Lehmann's and Ritz's bounds from two functions for a Morse-like well

(a) A particle on the line has H = −d²/dx² + V with V = (1/20)e^(−4x) − 4e^(−x) (ħ²/2m = 1). E₀ < E₁ < … are its levels. Enclose E₀ and E₁ with 2 × 2 matrices.
(b) As in (a), with V = (1/20)e^(−4x) − 6e^(−x).

Bounds, including those on roots, are rounded outwards (lower ones down, upper ones up). Percentage gaps come from the rounded numbers as printed.

(a) Put y = e^(−x) > 0, so that y′ = −y and V = y⁴/20 − 4y.

Let E₂ mean the edge of the continuum if there is no third level. The Morse potential V₀ = y² − 29y/5 has levels eₙ = −(12/5 − n)² for n < 12/5, and a continuum from 0. Since
  V − V₀ = y⁴/20 − y² + 9y/5 = y(y − 3)²(y/20 + 23/240) + (49/240)y(y − 15/7)² ≥ 0
min–max gives E₂ ≥ −4/25 > −1/5.

Put K = H + 1/5, and take χ₁ = φ = y² e^(−3y/2) and χ₂ = (1/y)φ. Then Kχ₁ = (y⁴/20 − 9y²/4 + 7y/2 − 19/5)φ and Kχ₂ = (y³/20 − 9y/4 + 1/2 − 4/(5y))φ. Averaging over the normalized φ², ⟨yⁿ⁺¹⟩/⟨yⁿ⟩ = (n + 4)/3, so ⟨1/y²⟩ = 3/2, ⟨1/y⟩ = 1, ⟨y⟩ = 4/3, ⟨y²⟩ = 20/9, ⟨y³⟩ = 40/9, ⟨y⁴⟩ = 280/27, ⟨y⁵⟩ = 2240/81, ⟨y⁶⟩ = 2240/27, ⟨y⁷⟩ = 22400/81 and ⟨y⁸⟩ = 246400/243. Then
  A₁₁ = (χ₁, Kχ₁) = ⟨y⁴/20 − 9y²/4 + 7y/2 − 19/5⟩ = 14/27 − 5 + 14/3 − 19/5 = −488/135
  A₁₂ = (χ₁, Kχ₂) = ⟨y³/20 − 9y/4 + 1/2 − 4/(5y)⟩ = 2/9 − 3 + 1/2 − 4/5 = −277/90
  A₂₂ = (χ₂, Kχ₂) = ⟨y²/20 − 9/4 + 1/(2y) − 4/(5y²)⟩ = 1/9 − 9/4 + 1/2 − 6/5 = −511/180
  B₁₁ = (Kχ₁, Kχ₁) = ⟨y⁸/400 − 9y⁶/40 + 7y⁵/20 + 1873y⁴/400 − 63y³/4 + 587y²/20 − 133y/5 + 361/25⟩ = 616/243 − 56/3 + 784/81 + 13111/270 − 70 + 587/9 − 532/15 + 361/25 = 198071/12150
  B₁₂ = (Kχ₁, Kχ₂) = ⟨y⁷/400 − 9y⁵/40 + y⁴/5 + 1933y³/400 − 9y² + 121y/10 − 47/10 + 76/(25y)⟩ = 56/81 − 56/9 + 56/27 + 1933/90 − 20 + 242/15 − 47/10 + 76/25 = 25301/2025
  B₂₂ = (Kχ₂, Kχ₂) = ⟨y⁶/400 − 9y⁴/40 + y³/20 + 1993y²/400 − 9y/4 + 77/20 − 4/(5y) + 16/(25y²)⟩ = 28/135 − 7/3 + 2/9 + 1993/180 − 3 + 77/20 − 4/5 + 24/25 = 13741/1350
and the overlaps are S = [[1, 1], [1, 3/2]]. A is negative definite, with determinant 19181/24300.

Write E = −1/5 − s. Ritz's det(A + sS) = 0 is 12150s² − 51165s + 19181 = 0, with roots of at least 3.79 and 0.41. Lehmann's det(B + sA) = 0 is 25894350s² − 202207935s + 322262414 = 0, with roots of at most 5.58 and 2.24. The latter is Ritz's method for 1/K on the vectors Kχ, and gives lower bounds on E₀ and E₁, since K has no third negative level.

So −5.78 ≤ E₀ ≤ −3.99 and −2.44 ≤ E₁ ≤ −0.61, gaps of 47% and 48% of the numerical spacing. The uncertified numerical values are −4.676 and −0.901.

(b) Put y = e^(−x) > 0, so that y′ = −y and V = y⁴/20 − 6y.

The Morse potential V₀ = 25y²/16 − 75y/8 has levels eₙ = −(13/4 − n)² for n < 13/4, and a continuum from 0. Since
  V − V₀ = y⁴/20 − 25y²/16 + 27y/8 = (1/20)y²(y − 10/3)² + (1/3)y(y − 305/96)² + 287y/27648 ≥ 0
min–max gives E₂ ≥ −25/16 > −5/3.

Put K = H + 5/3, and take χ₁ = φ = y³ e^(−3y/2) and χ₂ = (1/y)φ. Then Kχ₁ = (y⁴/20 − 9y²/4 + 9y/2 − 22/3)φ and Kχ₂ = (y³/20 − 9y/4 + 3/2 − 7/(3y))φ. Averaging over the normalized φ², ⟨yⁿ⁺¹⟩/⟨yⁿ⟩ = (n + 6)/3, so ⟨1/y²⟩ = 9/20, ⟨1/y⟩ = 3/5, ⟨y⟩ = 2, ⟨y²⟩ = 14/3, ⟨y³⟩ = 112/9, ⟨y⁴⟩ = 112/3, ⟨y⁵⟩ = 1120/9, ⟨y⁶⟩ = 12320/27, ⟨y⁷⟩ = 49280/27 and ⟨y⁸⟩ = 640640/81. Then
  A₁₁ = (χ₁, Kχ₁) = ⟨y⁴/20 − 9y²/4 + 9y/2 − 22/3⟩ = 28/15 − 21/2 + 9 − 22/3 = −209/30
  A₁₂ = (χ₁, Kχ₂) = ⟨y³/20 − 9y/4 + 3/2 − 7/(3y)⟩ = 28/45 − 9/2 + 3/2 − 7/5 = −34/9
  A₂₂ = (χ₂, Kχ₂) = ⟨y²/20 − 9/4 + 3/(2y) − 7/(3y²)⟩ = 7/30 − 9/4 + 9/10 − 21/20 = −13/6
  B₁₁ = (Kχ₁, Kχ₁) = ⟨y⁸/400 − 9y⁶/40 + 9y⁵/20 + 1039y⁴/240 − 81y³/4 + 213y²/4 − 66y + 484/9⟩ = 8008/405 − 308/3 + 56 + 7273/45 − 252 + 497/2 − 132 + 484/9 = 8587/162
  B₁₂ = (Kχ₁, Kχ₂) = ⟨y⁷/400 − 9y⁵/40 + 3y⁴/10 + 1099y³/240 − 27y²/2 + 57y/2 − 43/2 + 154/(9y)⟩ = 616/135 − 28 + 56/5 + 7693/135 − 63 + 57 − 43/2 + 154/15 = 7429/270
  B₂₂ = (Kχ₂, Kχ₂) = ⟨y⁶/400 − 9y⁴/40 + 3y³/20 + 1159y²/240 − 27y/4 + 51/4 − 7/y + 49/(9y²)⟩ = 154/135 − 42/5 + 28/15 + 8113/360 − 27/2 + 51/4 − 21/5 + 49/20 = 3163/216
and the overlaps are S = [[1, 3/5], [3/5, 9/20]]. A is negative definite, with determinant 1333/1620.

Write E = −5/3 − s. Ritz's det(A + sS) = 0 is 1458s² − 12447s + 13330 = 0, with roots of at least 7.28 and 1.25. Lehmann's det(B + sA) = 0 is 719820s² − 7850025s + 16736533 = 0, with roots of at most 8 and 2.91.

So −9.67 ≤ E₀ ≤ −8.94 and −4.58 ≤ E₁ ≤ −2.91, gaps of 12% and 27% of the numerical spacing. The uncertified numerical values are −9.269 and −3.190.